A Delsarte–Yudin test of the axes through a cyclic code of length 26 and dimension 4 over GF(3) as a ground state of 1/r² on ℝP⁵¹

N = 81 undirected axes in ℝ⁵² act as classical particles. Two at an angle θ have the distance r = sin θ. The energy E sums 1/r² over all 3240 pairs, and E₀ is its minimum. The candidate is the axes through the sequences of length 26 over GF(3) that obey the linear recurrence with characteristic polynomial z⁴ + z³ + 2z² + 2, with each symbol replaced by a vertex of an equilateral triangle centred at 0 and the whole vector normalized.

Bounds are rounded outwards (lower ones down, upper ones up). Unlike other decimals, differences from a bound (also as percentages) use its printed value.

Words that differ in w places have the inner product 1 − (3/52)w. The code is linear, and listing it gives each word's partners as 52 at w = 17, 26 at w = 18, 2 at w = 26. For axes these inner products are squared.

With t = cos²θ, a pair has f(t) = 1/(1 − t). The zonal polynomials of ℝP⁵¹ are P₁ = (52t − 1)/51, P₂ = (1008t² − 108t + 1)/901, P₃ = (12992t³ − 3248t² + 168t − 1)/9911, P₄ = (920576t⁴ − 402752t³ + 48720t² − 1624t + 7)/564927, P₅ = (23744512t⁵ − 15713280t⁴ + 3333120t³ − 260400t² + 6300t − 21)/11110231, … Decimals are calculated from unrounded values, and then rounded.
t | partners n | f | P₁ | P₂ | P₃ | P₄ | P₅
1/2704 | 52 | 2704/2703 | −1/52 | 487/456976 | −9.4674×10⁻⁵ | 1.1340×10⁻⁵ | −1.6836×10⁻⁶
1/676 | 26 | 676/675 | −4/221 | 0.00093501 | −7.6536×10⁻⁵ | 8.3249×10⁻⁶ | −1.1017×10⁻⁶
1/4 | 2 | 4/3 | 4/17 | 37/901 | 41/9911 | −1/11077 | −49/653543
So E/N = ½ Σ n f = 24547288/608175. The candidate's structure factors S_k = 1 + Σ n P_k are S₁ = 0, S₂ = 1.1619, S₃ = 1.0014, S₄ = 1.0006, S₅ = 0.99973, so it's a 1-design. Any configuration's S_k are sums of squares, and for h = Σ c_k P_k,
2E/N = 81c₀ − h(1) + Σ n (f − h) + Σ_(k≥1) c_k S_k.
A bound needs h ≤ f and c₁, c₂, … ≥ 0.

Interpolating f at its own 1/2704, 1/2704, 1/676, 1/676, 1/4, 1/4 gives Newton coefficients 2704/2703, 1.00074, 1.002223, 1.003707, 1.338277, 1.784369, and h = 1.020408 + 1.102002 P₁ + 1.183193 P₂ + 1.261756 P₃ + 1.268092 P₄ + 0.8349192 P₅. It proves E₀/N ≥ 37.991, and misses the candidate by (c₂S₂ + c₃S₃ + c₄S₄ + c₅S₅)/2 ≈ 2.37.

With S₁ = 0 the 80 partners have the mean t = 29/4160, so Jensen's inequality suggests a tangent nearby. At t = 1/100, f = 100/99 and f′ = 10000/9801, so the tangent is h = 43300/42471 + (42500/42471) P₁. The slack f − h = (10000/9801)(t − 1/100)²/(1 − t) is nonnegative on [0, 1). Hence E₀/N ≥ (81c₀ − h(1))/2 = (81 × 43300/42471 − 200/99)/2, and
40.2804 ≤ E₀/N ≤ 40.3623.

These bounds differ by 0.0819, which is 18% of the 0.454 saved over random positions. Of the slack, 3.0% comes from t = 1/2704, 1.2% from t = 1/676 and 95.8% from t = 1/4.